Stretching zero-point energy of FBCl⁺

Consider the 2 bonds of FBCl⁺, leaving out all other motion: 1 is B–F (1.234 Å, a = 2.13 Å⁻¹); 2 is B–Cl (1.608 Å, a = 1.76 Å⁻¹). With Δrᵢ a bond's extension and aᵢ its Morse parameter, let xᵢ = aᵢΔrᵢ ∈ ℝ, pᵢ = −i∂/∂xᵢ and yᵢ = 1 − exp(−xᵢ). Wilson's kinetic matrix and B3LYP/def2-TZVPP force constants, rounded and without couplings under 0.4%, give symmetric matrices g and f. In cm⁻¹, H = p·gp + y·fy, with

p·gp = 10.97p₁² + 6.236p₂² − 11.48p₁p₂,
y·fy = 60560y₁² + 51800y₂² + 5881y₁y₂.

Bound its lowest eigenvalue E. All claims are about this model, not about experiment.

Bounds, including any figure marked "at least" or "at most", are rounded outwards (lower ones down, upper ones up); within lower bounds, ε and d·η/2 are rounded up, and the bonds' energies down, while the full N is shrunk slightly. The percentages below come from the printed numbers.

Uncoupled, each bond would be a Morse oscillator with energy √(gᵢᵢfᵢᵢ) − gᵢᵢ/4, in all 812.330 + 566.794 = 1379.124. Since |2gᵢⱼpᵢpⱼ| ≤ ε(gᵢᵢpᵢ² + gⱼⱼpⱼ²) for ε = |gᵢⱼ|/√(gᵢᵢgⱼⱼ), and likewise for f, paying for the cross terms leaves the shares (0.306, 0.306) of the gᵢᵢ and (0.947, 0.947) of the fᵢᵢ. So E ≥ 437.92 + 305.47 = 743.39, and with one quantum in bond 2 the next level is at least 1351.48.

Completing a square with any vector field F(x) gives p·gp ≥ div F − F·g⁻¹F. Take F = N(y − η) for a matrix N with diagonal d, so that div F = Σdᵢ(1 − yᵢ), and put η = f⁻¹d/2. What remains is a quadratic form, and

E ≥ tr N − d·η/2 whenever f − Nᵀg⁻¹N ⪰ 0.

For N = diag(498.3, 292.7) that matrix has the pivots 16900, 13.1, and E ≥ 791 − 1.38. The choice N = √(gf) makes the matrix vanish. Its trace is half the sum of the harmonic frequencies 736.5, 1808.9, which before their rounding is at least 1272.69. It has d = (770.44, 502.25) and η = (0.00614, 0.00450), whose unrounded values give d·η/2 ≤ 3.50. A rounded version that passes the test exactly is N = [770.43, −208.28; −258.72, 502.25], which gives 1269.18.

From above, take the product of exp(−bᵢ(1 − mᵢ)xᵢ + bᵢyᵢ), with b = (74.3, 91.14) and means ⟨y⟩ = m = (0.00648, 0.00512). Its energy is 687.61 (kinetic) + 687.62 (variances) + 4.10 (m·fm). Ritz's method multiplies it by polynomials in y. Each distance below is to the best opposite bound, 1269.424 or 1269.466, relative to the anharmonic correction 3.50.

method | bound | distance | time
N diagonal | ≥ 789.62 | 13700% | 20 ms
N full (4 entries) | ≥ 1269.19 | 7.9% | 2 ms
degree 0 (1 function) | ≤ 1379.4 | 3140% | 10 ms
degree 2 (6 functions) | ≤ 1281.0 | 331% | 20 ms
degree 4 (15 functions) | ≤ 1271.0 | 45% | 10 ms
degree 6 (28 functions) | ≤ 1269.68 | 7.3% | 10 ms
degree 8 (45 functions) | ≤ 1269.494 | 2.0% | 10 ms
degree 12 (91 functions) | ≤ 1269.466 | 1.2% | 20 ms

Temple's inequality, with the variance 3.346 at degree 12 and the next level's bound 1351.48, gives E ≥ 1269.424. That beats the full N. So 1269.424 ≤ E ≤ 1269.466 for FBCl⁺, and the uncoupled value is too high by at least 100.

Relative to the diagonal, bonds 1 and 2 are coupled by −0.694 in g and 0.053 in f, and their y's have correlation −0.417 in the Ritz state. Ignoring it costs at most 480 from below (N diagonal) and at most 110 from above (a product).

Gaps and ratios use the printed bounds unless stated. Intermediate decimals and uncertified values are each rounded from full precision. The final lower bound is from Temple's inequality. The rounded N that is printed proves less.